Zero-point isotope shift between ⁸⁵Rb¹⁶O and ⁸⁷Rb¹⁶O

The ²Π state of ⁸⁵Rb¹⁶O, not rotating and with electron spin ignored, is modelled in cm⁻¹ on the whole line by

H = −1.803554 d²/dx² + V, V = 16170y² − 900y³ + 1700y⁴ − 300y⁵, y = 1 − e⁻ˣ < 1.

Here x = 1.2(r − 2.498) for a bond length r in Å, and the reduced mass 13.45953 u gives the kinetic coefficient K = 1.803554. V was fitted to CCSD(T)/def2-TZVPP energies from 2.21 to 3.01 Å (rms error 3 cm⁻¹ about its unrounded minimum) and made to keep a single well outside that range; the rounded numbers define H.

For ⁸⁷Rb¹⁶O (reduced mass 13.50874 u) V is the same and K = 1.796984. With E(K) the lowest eigenvalue, bound Δ = E(1.803554) − E(1.796984), and the rms spread of r in ⁸⁵Rb¹⁶O. All claims are about this model, not about experiment.

Bounds, including derived ones and any figure marked "at least", are rounded outwards (lower ones down, upper ones up). Percentages of Δ come from the printed bounds, and ⟨V⟩ is the printed upper bound less the kinetic energy.

Sturm's theorem gives V ≥ 16044y², a Morse curve, so at each K used below

E(K) ≥ √(16044K) − K/4.

This is 169.655 for ⁸⁵Rb¹⁶O and 169.347 for ⁸⁷Rb¹⁶O. The state exp(−px − be⁻ˣ) has kinetic energy Kp/2. For ⁸⁵Rb¹⁶O, p = 94.36 and b = 94.9 give 85.09168 and ⟨V⟩ ≈ 85.34397, so E ≤ 170.43565, with energy variance 0.9130. For ⁸⁷Rb¹⁶O, p = 94.46 and b = 95 give 84.87155 and ⟨V⟩ ≈ 85.25398, so E ≤ 170.12553, with energy variance 0.9302. From V ≥ 16000y², the next levels are at least 505.5 and 504.6. Temple's inequality subtracts 0.9130/335.06 and 0.9302/334.47, leaving the lower bounds 170.43291 and 170.12274.

Subtracting gives −0.5 ≤ Δ ≤ 1.1 with the Morse bound, which does not even fix the sign. But H is linear in K, so E(K) is concave, and the slope Δ/0.00657 lies between those of chords reaching a distance h further out on either side, to fictitious masses. Errors in E are then multiplied by 0.00657/h, while curvature costs more as h grows. With h = 0.3, the Morse formula gives E(2.103554) ≥ 183.184 and E(1.496984) ≥ 154.601, so

(183.184 − 170.43565)/0.3 ≤ Δ/0.00657 ≤ (170.12553 − 154.601)/0.3, or 0.279 ≤ Δ ≤ 0.340.

The table repeats this with three grades of bound on E, each also calculated at the fictitious masses. The last multiplies the trial state by a sextic in y (5 ms per mass), which gives [170.4347886, 170.4347888] and [170.1246919, 170.1246920] for the two real ones.

Δ from | Morse | Temple | Temple, 7 functions
subtraction | [−0.5, 1.1] | [0.3073, 0.3130] | [0.3100966, 0.3100969]
h = 0.9 | [0.271, 0.368] | [0.278, 0.364] | [0.278, 0.364]
h = 0.3 | [0.279, 0.340] | [0.297, 0.325] | [0.297, 0.325]
h = 0.07 | [0.23, 0.39] | [0.3065, 0.3138] | [0.3068, 0.3135]
h = 0.02 | [0.05, 0.57] | [0.3080, 0.3122] | [0.3089, 0.3113]
h = 0.004 | [−1.0, 1.6] | [0.3051, 0.3152] | [0.30964, 0.31056]

With the Morse bound, chords at h = 0.3 narrow the width from 516% of Δ to 20%. With Temple's, chords at h = 0.02 narrow the width from 1.8% of Δ to 1.4%. With 7 functions, subtraction (9.7×10⁻⁵% of Δ) beats the best chords (0.30%, at h = 0.004). The table's best ends give 0.3100966 ≤ Δ ≤ 0.3100969 cm⁻¹. The harmonic rule √16170·(√1.803554 − √1.796984) = 0.311331 is too high by at least 0.0012; less the Morse term 0.00657/4 it is 0.309689, too low by at least 0.00040.

The slope dE/dK is ⟨−d²/dx²⟩. Chords to K = 1.803554 ± 0.002, with 11 functions, put it between 47.1425 and 47.1689, so Heisenberg's inequality gives Var x ≥ 1/(4·47.1689). In the other direction, the sum rule Σₙ(Eₙ − E₀)|x₀ₙ|² = 1.803554 gives Var x ≤ 1.803554/(E₁ − E₀). From V ≥ 16100(y − 0.0005)² − 1, E₂ ≥ 839, and Lehmann's method with 10 functions proves E₁ − E₀ ≥ 338.18. Dividing by the scale 1.2 Å⁻¹, the rms spread of r in ⁸⁵Rb¹⁶O lies in [6.066, 6.086] pm. A grid solution has 6.077 pm, with 0.59% of the sum rule beyond n = 1 (both uncertified). The harmonic value 6.0556 pm is too low by at least 0.010 pm.

Gaps and ratios use the printed bounds unless stated. Intermediate decimals and uncertified values are each rounded from full precision, but the Morse term is subtracted from the harmonic rule as printed.